The best shape of cluster for the attractive Hubbard model on the honeycomb lattice with second-neighbour bonds at n = 1/4

Spin-½ electrons move on an infinite two-dimensional lattice with sites A and B in each cell. Each cell's bonds, with the far end's cell offset in brackets, are of two types:
  α (first neighbours): A–B, B–A(1,0), B–A(0,1), with t = 1
  β (second neighbours): A–A(1,0), B–B(1,0), A–A(0,1), B–B(0,1), A–A(1,−1), B–B(1,−1), with t = 0.25
Each site has nine bonds.

  H = −Σ_bonds t T_ij + Σ_sites U d_i,

with T_ij = Σ_σ (c†_iσ c_jσ + h.c.), n_i = n_i↑ + n_i↓ and d_i = n_i↑ n_i↓. Here U = −3. There are n = 1/4 electrons per site, or 1/2 per cell, and e is the ground-state energy per site.

Which of these clusters of four sites gives the highest lower bound on e? Sites are named by position, so B10 is site B of cell (1,0).
  (a) A02 B02 B10 B11
  (b) A02 A11 B11 A20
  (c) A01 B01 B10 B11
  (d) A01 B01 A02 A10
  (e) A01 B01 A02 B10
  (f) A01 B01 A10 B10
  (g) A01 B01 A10 A11
  (h) A01 B01 B10 A11
  (i) A00 B00 A01 A10

Bounds are rounded outwards (lower ones down, upper ones up), and a tiny safety margin can shift even round values. Gaps come from the printed numbers.

Averaging a ground state over the lattice's symmetries keeps its energy and gives equivalent terms equal means. All sites are equivalent. So if a cluster operator h has the same total coefficient, for each type of term, as one cell of H − μ Σ n_i, then 2e − 0.5μ = ⟨h⟩, which is at least the lowest level λ of h over all sectors of particle number and Sᶻ. Each bound has its own best μ, and a cluster's means refer to a mixture of the lowest states of h with the right density. A cell has three α bonds and six β bonds, so with the sites numbered as listed, equal weights are:
cluster | bonds | shape | weight of a bond (α, β) | of a site
(a) | α 12, β 24 34 | path | 3, 3 | 1/2
(b) | α 23, β 12 24 | star | 3, 3 | 1/2
(c) | α 12, β 23 24 34 | triangle, one dangling site | 3, 2 | 1/2
(d) | α 12 23, β 13 14 | triangle, one dangling site | 3/2, 3 | 1/2
(e) | α 12 23, β 13 24 | triangle, one dangling site | 3/2, 3 | 1/2
(f) | α 12 34, β 13 24 | 4-ring | 3/2, 3 | 1/2
(g) | α 12 24, β 13 14 34 | two triangles | 3/2, 2 | 1/2
(h) | α 12 24 34, β 14 23 | two triangles | 1, 3 | 1/2
(i) | α 12 23 24, β 13 14 34 | complete graph | 1, 2 | 1/2

Upper bounds come from trial states. Uncorrelated sites, filled at random so as to minimize just the on-site terms, have energy −0.375. A BCS state (on-site pair amplitudes up to 0.07) gives e ≤ −0.9197. Separate strips holding 13/18 of the bonds, in matrix-product states of bond dimension 50, give e ≤ −0.8565. A gap is the distance from a lower bound to −0.9197, relative to the energy −0.375 + 0.9197 = 0.5447 gained over the uncorrelated sites.

Each bound is at its best μ. N lists the particle numbers in one optimal mixture, with uncertified probabilities.
cluster | equal weights | optimized weights | gap | N | seconds
(a) | −1.7378 | −1.2471 | 60% | 0 (0.483), 1 (0.034), 2 (0.483) | 0.1
(b) | −1.7732 | −1.2426 | 59% | 0 (0.50), 2 (0.50) | 0.1
(c) | −1.7371 | −1.2405 | 59% | 0 (0.501), 2 (0.496), others (0.003) | 0.1
(d) | −1.4375 | −1.2388 | 59% | 0 (0.498), 2 (0.499), others (0.003) | 0.1
(e) | −1.4507 | −1.2386 | 59% | 0 (0.50), 2 (0.50) | <0.1
(f) | −1.2431 | −1.2431 | 59% | 0 (0.50), 2 (0.50) | <0.1
(g) | −1.3882 | −1.2388 | 59% | 0 (0.499), 2 (0.499), others (0.002) | <0.1
(h) | −1.2810 | −1.2386 | 59% | 0 (0.50), 2 (0.50) | <0.1
(i) | −1.2715 | −1.2386 | 59% | 0 (0.50), 2 (0.50) | <0.1

Clusters (e), (h) and (i) tie for best after optimization, while with equal weights (f) is best. Reweighting helps (b) most, by 0.5306.

The weights of (a), at μ = −4.99, round to
  h = −3 T_12 − 1.16 T_24 − 0.34 T_34 − 1.4 d_1 − 3.54 d_2 + 0.28 d_3 − 1.34 d_4 + 3.17 n_1 + 5.01 n_2 + 0.11 n_3 + 1.69 n_4.
With 0, 1, 2, … electrons the lowest levels are about 0.000, 0.002, 0.002, 0.15, 0.49, 2.09, 3.01, 9.19, 13.96. The proved minimum gives e ≥ [−0.0001 − 4.99 × 0.5]/2 ≥ −1.2476. A separate certificate, not shown, has less rounded coefficients, and its own minimum over all particle numbers gives −1.2471.

For (e), at μ = −4.95, h is the sum over rows of the coefficient times the average of the operators.
operators | equal share | mean at equal shares (uncertified) | optimized coefficient, rounded
T_ij on β bonds, total −1.5:
  T_13 | 1/2 | 0.52 | −0.58
  T_24 | 1/2 | 0.21 | −0.92
d_i, total −6:
  d_1, d_3 | 1/2 | 0.05 | −2.64
  d_2 | 1/4 | 0.12 | −3.29
  d_4 | 1/4 | 0.0007 | −0.07
n_i, total 9.9:
  n_1, n_3 | 1/2 | 0.26 | 4.51
  n_2 | 1/4 | 0.45 | 4.65
  n_4 | 1/4 | 0.03 | 0.74
The terms that leave no choice add −3(T_12 + T_23)/2.
The levels are about 0.000, 0.17, −0.004, 0.84, 1.59, 3.95, 5.60, 10.55, 13.80. The proved minimum gives e ≥ [−0.0042 − 4.95 × 0.5]/2 = −1.2396. A separate certificate with less rounded coefficients gives −1.2386. Equal weights let ⟨n_2⟩ exceed ⟨n_4⟩ by 0.42, and the optimum brings both to about 0.25.

The gap 0.3189 of (e) splits among the terms of H by the difference of their uncertified means:
term | coefficient per site | mean in the bound | in the best trial state | part of the gap
T_ij on α bonds | −1.5 | 0.4902 | 0.4233 | 0.1004
T_ij on β bonds | −0.75 | 0.4902 | 0.2980 | 0.1442
d_i | −3 | 0.0452 | 0.0204 | 0.0744
These approximate parts add up to 0.3190.

Two shapes can share H, each adding its own λ. Pairing (e) with (a), (b), (c), (d), (f), (g), (h) or (i) gains nothing at this precision.

Result: −1.2386 ≤ e ≤ −0.9197, a gap of 59%. The lower bound comes from the separate certificate for cluster (e).

With U set to zero, the optimized bounds become (a) −1.1251, (b) −1.1251, (c) −1.1251, (d) −1.1251, (e) −1.1251, (f) −1.1251, (g) −1.1251, (h) −1.1251 and (i) −1.1251, so now (a), (b), (c), (d), (e), (f), (g), (h) and (i) tie for best.